Diffusion coefficient of a generalized exclusion process with up to 3 particles a site

Each site of an infinite chain holds 0 to 3 particles. Strings of adjacent sites change at these rates:
10 ⇌ 01: 1 both ways
11 ⇌ 02: 2 forward, 1 back
12 ⇌ 03: 1/2 forward, 1 back
20 ⇌ 11: 1 forward, 2 back
21 ⇌ 12: 1 both ways
22 ⇌ 13: 1/4 forward, 1 back
30 ⇌ 21: 1 forward, 1/2 back
31 ⇌ 22: 1 forward, 1/4 back
32 ⇌ 23: 4 both ways
In equilibrium the sites are independent, and 0, 1, 2, 3 have probabilities 8/17, 4/17, 4/17, 1/17. Particles are conserved, so there is no gap: if nothing else is conserved, hydrodynamics predicts that a wave of small wave number k relaxes at the rate Dk². Bound the Green–Kubo coefficient D.

Bounds are rounded outwards (lower ones down, upper ones up). Percentages come from the printed bounds, and the one after “at least” is rounded down.

The density is 15/17, and the particle number's variance per site is χ = 268/289. By the Varadhan–Spohn formula, Dχ is the infimum of ΣPc(d + δG)². The sum is over the forward moves, of probability P, rate c and particle displacement d, and δG is the change in any weighted count G of local patterns. G = 0 gives Dχ ≤ (32/289) + (16/289)(2) + (16/289)(1/2) + (32/289) + (16/289) + (16/289)(1/4) + (8/289) + (4/289) + (4/289)(4) = 152/289, so D ≤ 38/67.

Upper bounds. Let N count a pattern, with * for any site. Scaling one count optimally removes b²/A, where b = ΣPc·d·δG and A = ΣPc·δG². For G = N(23) − N(32), the flux Pc, in units of 1/83521, splits by (d, δG) as (1, −1): 2000, (1, 0): 35992, (1, 1): 3616, (1, 2): 2320. The distinct gains from a pattern of up to 2 sites that contains no 0, alone or less its mirror image:
G | b | A | D ≤
N(12) | 120/4913 | 0.1924 | 0.5639
N(13) | −24/4913 | 0.06149 | 0.5668
N(23) | 184/4913 | 0.06303 | 0.5432
N(12) − N(21) | 240/4913 | 0.3423 | 0.5597
N(13) − N(31) | −48/4913 | 0.1125 | 0.5663
N(23) − N(32) | 368/4913 | 0.1784 | 0.5333
Together, N(23) − N(32), N(13) − N(31) and N(12) − N(21) have A = [[14896,−6064,6192], [−6064,9392,−5360], [6192,−5360,28592]]/83521 and b = (368/4913, −48/4913, 240/4913). The weights −A⁻¹b = (−0.500, −0.286, −0.0881) remove b·A⁻¹b, and give D ≤ 0.5252.

Lower bounds. Take other reversible rates a, of either sign, on the same moves, such that forward minus backward rates in a window equal h(window less its last site) − h(window less its first). Then ΣPa·δG = 0 for every G, and Cauchy–Schwarz gives Dχ ≥ (ΣPad)²/Σ(Pa²/c).
With each rule padded to 2 sites, take a = 6 for 10→01, 14 for 11→02, 5 for 12→03, 7 for 20→11, 6 for 21→12, 1 for 22→13, 10 for 30→21, 4 for 31→22, 3 for 32→23. Then h = 6[1] + 7[2] + 10[3], where brackets test a pattern. So Dχ ≥ (940/289)²/(6601/289), and D ≥ 0.4994.

Optimizing over all patterns, or all such rates, within a window:
sites | independent choices of a | D ≥ | D ≤ | seconds
2 | 3 | 0.4998 | 0.5252 | <0.01
3 | 3 | 0.4998 | 0.5213 | 0.1
4 | 24 | 0.5178 | 0.5208 | 1
5 | 78 | 0.5183 | – | 1

So 0.5183 ≤ D ≤ 0.5208, a width of 0.48% of the upper bound. The uncorrelated estimate G = 0 is too high by at least 8.9%. With the same rates at other densities (a on 4 sites, G on 3):
density | bound from G = 0 | D ≥ | D ≤
399/6193 | 0.8350 | 0.8343 | 0.8344
63/265 | 0.6745 | 0.6695 | 0.6698
165/83 | 1.031 | 0.7806 | 0.8418
2871/1097 | 2.467 | 2.304 | 2.358